Diffusion coefficient of an exclusion process whose hops depend on four neighbours

Each site of an infinite chain is empty (0) or holds a particle (1). Strings of adjacent sites change at these rates:
001000 ⇌ 000100: 3 both ways
001011 ⇌ 000111: 2 both ways
011001 ⇌ 010101: 2 both ways
011010 ⇌ 010110: 2 both ways
011011 ⇌ 010111: 1 both ways
101001 ⇌ 100101: 2 both ways
101010 ⇌ 100110: 2 both ways
101011 ⇌ 100111: 1 both ways
111000 ⇌ 110100: 2 both ways
111001 ⇌ 110101: 1 both ways
111010 ⇌ 110110: 1 both ways
111011 ⇌ 110111: 5 both ways
In equilibrium the sites are independent, and 0, 1 have probabilities 1/3, 2/3. Particles are conserved, so there is no gap: if nothing else is conserved, hydrodynamics predicts that a wave of small wave number k relaxes at the rate Dk². Bound the Green–Kubo coefficient D.

Bounds are rounded outwards (lower ones down, upper ones up). Percentages come from the printed bounds, and the one after “at least” is rounded down.

The density is 2/3, and the particle number's variance per site is χ = 2/9. By the Varadhan–Spohn formula, Dχ is the infimum of ΣPc(d + δG)². The sum is over the forward moves, of probability P, rate c and particle displacement d, and δG is the change in any weighted count G of local patterns. G = 0 gives Dχ ≤ (2/729)(3) + (8/729)(2) + (8/729)(2) + (8/729)(2) + (16/729) + (8/729)(2) + (8/729)(2) + (16/729) + (8/729)(2) + (16/729) + (16/729) + (32/729)(5) = 326/729, so D ≤ 163/81.

Upper bounds. Let N count a pattern, with * for any site. Scaling one count optimally removes b²/A, where b = ΣPc·d·δG and A = ΣPc·δG². For G = N(1*111) − N(111*1), the flux Pc, in units of 1/59049, splits by (d, δG) as (1, −1): 3584, (1, 0): 17638, (1, 1): 4768, (1, 2): 416. The distinct gains from a pattern of up to 5 sites that contains no 0, alone or less its mirror image:
G | b | A | D ≤
N(1**11) | 104/6561 | 0.2955 | 2.009
N(1*111) | 112/6561 | 0.1764 | 2.005
N(1**11) − N(11**1) | 208/6561 | 0.1661 | 1.986
N(1*111) − N(111*1) | 224/6561 | 0.1696 | 1.982
Together, N(1*111) − N(111*1), N(1*11) − N(11*1) and N(1**11) − N(11**1) have A = [[10016,5472,5984], [5472,9504,−1728], [5984,−1728,9808]]/59049 and b = (224/6561, 0, 208/6561). The weights −A⁻¹b = (−0.369, 0.226, 0.0739) remove b·A⁻¹b, and give D ≤ 1.967.

Lower bounds. Take other reversible rates a, of either sign, on the same moves, such that forward minus backward rates in a window equal h(window less its last site) − h(window less its first). Then ΣPa·δG = 0 for every G, and Cauchy–Schwarz gives Dχ ≥ (ΣPad)²/Σ(Pa²/c).
With each rule padded to 6 sites, take a = −2 for 001000→000100, 3 for 001011→000111, 2 for 011001→010101, 3 for 011010→010110, 6 for 011011→010111, 2 for 101001→100101, 2 for 101010→100110, 5 for 101011→100111, 3 for 111000→110100, 5 for 111001→110101, 6 for 111010→110110, 9 for 111011→110111. Then h = −2[**1**] + 2[**1*1] + 2[**11*] + [**111] − 2[*1**1] − [*1*11] + 2[*11**] + [*111*] − 2[1**1*] + 2[1*1**] − [11*1*] + [111**], where brackets test a pattern. So Dχ ≥ (28/27)²/(39436/10935), and D ≥ 1.341.

Optimizing over all patterns, or all such rates, within a window:
sites | independent choices of a | D ≥ | D ≤ | seconds
2 | – | – | 2.013 | <0.01
3 | – | – | 2.013 | <0.01
4 | – | – | 2.013 | <0.01
5 | – | – | 1.967 | 0.01
6 | 2 | 1.342 | 1.754 | 0.04
7 | – | – | 1.715 | 0.1
8 | 4 | 1.370 | 1.703 | 0.8
10 | 15 | 1.442 | – | 1

So 1.442 ≤ D ≤ 1.703, a width of 15% of the upper bound. The uncorrelated estimate G = 0 is too high by at least 18%. With the same rates at other densities (a on 8 sites, G on 7):
density | bound from G = 0 | D ≥ | D ≤
2/11 | 1.636 | 0.9424 | 1.292
2/5 | 1.362 | 0.4852 | 0.9400
6/7 | 3.240 | 2.836 | 3.087
18/19 | 4.237 | 4.135 | 4.203